The vertical singlet–triplet gap of 3-fluoropyrrole, by partitioning

3-Fluoropyrrole, C₄H₄FN, is the planar ring NH–CH–C(F)–CH–CH, numbered 1 to 5 in that order, with F6 on C3. The ring atoms lie on a circle in the yz plane, with z pointing from its centre to N1 and numbers increasing from +z towards +y, and outside bonds are radial. It has N1–C2 = 1.37, C2–C3 = 1.38, C3–C4 = 1.42, C4–C5 = 1.39, C5–N1 = 1.37, C3–F6 = 1.33, N–H = 1.01 and C–H = 1.09 Å. Ĥ is the Coulomb Hamiltonian of 8 π electrons (36 more are frozen) in 6 orbitals: π₁² π₂² π₃² π₄² of Hartree–Fock (RHF) in cc-pVDZ, and the 2 virtual π combinations closest to the STO-3G space. Its rounded integrals define a finite-basis problem, not the continuum one. Energies are in mEh, with totals counted from E(RHF) = −307.674 Eh. The Fock levels are π₁ −682 (83% on F6), π₂ −572 (49% on N1), π₃ −349 (40% on C4), π₄ −302 (40% on C2), π₅ 278 (34% on C5) and π₆ 359 (38% on C3). Percentages are uncertified weights of orbitals on atoms and, below, of vectors in excitations i → a of the RHF determinant (only the largest are listed). The active orbitals are then relaxed to minimize the mean energy of the two states below (CASSCF), and keep their names.

Bound G = E(triplet) − E(singlet) between the lowest states of each spin in these orbitals (labels in Cs), from growing sets of perturbatively selected configurations. Bounds are rounded outwards. Widths are taken from the printed bounds; other table entries, intermediate steps and diagnostics use unrounded values.

As an exception, the bounds on G come from the printed bounds on the two energies. The Ritz bound U is rounded up.

Each set starts from the heaviest configuration in its spin's lowest state, as found by an untimed diagonalization. The kept configurations give a Ritz bound U, with residual r. Replacing Ĥ's block among the others by anything smaller gives a lower bound, as a small Schur complement. Two choices are a flat floor q, and a scaled diagonal U + κ(D − U), with D each configuration's mean energy. The best q and κ are found from that whole block, and proved by Cholesky factorizations. For small r, the scaled bound is usually about U − e₂/κ, where e₂ = Σr²/(D − U) is the second-order correction.

The singlet (105 ¹A′ states) starts from RHF's occupations. Its largest second-order terms are 12.0 (π₄² → π₅²), 11.2 (π₃ π₄ → π₅ π₆) and 5.57 (π₃² → π₆²). With a residual norm of 192.47 and q = 202, the flat bound is 102.04 − √(99.96² + 192.47²) ≈ −114.9.
kept | ms | U | ‖r‖ | q | flat bound | e₂ | κ | scaled bound | state that limits κ
1 | 3 | 2.1 | 192 | 202 | −114.9 | 49.7 | 0.39 | −92.9 | 30% π₃ → π₅
4 | 3 | −21.9 | 151 | 257 | −88.7 | 24.8 | 0.54 | −64.5 | 33% π₃ → π₅
8 | 2 | −35.4 | 112 | 267 | −74.8 | 12.0 | 0.60 | −55.3 | 28% π₄ → π₅
15 | 2 | −44.8 | 60.8 | 267 | −57.9 | 3.07 | 0.61 | −50.1 | 27% π₄ → π₅
28 | 3 | −47.1 | 36.2 | 292 | −51.6 | 0.926 | 0.67 | −48.6 | 26% π₂ π₃ → π₅ π₆
47 | 3 | −47.97 | 15.6 | 513 | −48.47 | 0.142 | 0.75 | −48.18 | 14% π₁ π₂ π₃ → π₅² π₆
With 28 kept, the scaled bound is 0.47 under the uncertified −48.128, and the flat one 3.5. Plain U − e₂ is no bound: with 1 kept it gives −47.6, above that −48.128.

The triplet (105 ³A′ states) starts from π₄ → π₅. Left outside is a state that is 62% π₃ → π₅, too low for a useful κ. With a residual norm of 160.43 and q = 164, the flat bound is 164.14 − √(0.14² + 160.43²) ≈ 3.7.
kept | ms | U | ‖r‖ | q | flat bound | e₂ | κ | scaled bound | state that limits κ
1 | 1 | 164.3 | 160 | 164 | 3.7 | – | – | – | 62% π₃ → π₅
3 | 2 | 145.8 | 146 | 165 | 9.1 | 31.2 | 0.12 | 38.2 | 56% π₃ → π₅
7 | 2 | 128.4 | 108 | 226 | 47.8 | 15.1 | 0.40 | 89.7 | 59% π₄ → π₆
15 | 3 | 117.6 | 78.9 | 227 | 68.5 | 6.68 | 0.43 | 101.4 | 57% π₄ → π₆
28 | 3 | 112.5 | 47.1 | 260 | 88.8 | 1.93 | 0.62 | 109.2 | 71% π₄ → π₆
47 | 3 | 110.79 | 24.2 | 266 | 105.59 | 0.422 | 0.65 | 110.10 | 66% π₄ → π₆
With 28 kept, the scaled bound is 1.1 under the uncertified 110.341, and the flat one 22. Plain U − e₂ is no bound: with 3 kept it gives 114.6, above that 110.341. Ignoring the signs outside the kept 28, as Gershgorin's discs do, would cut κ from 0.62 to 0.14.

Row by row, with the better lower bound, G lies in [1.6, 257.2], [60.1, 210.3], [125.1, 183.7], [146.2, 167.7], [156.3, 161.1] and [158.07, 158.97]. The last is [4.301, 4.326] eV, with a width of 0.57% of the uncertified |G| = 158.5 mEh. In this space the singlet is lower, as row 1 is the first to show.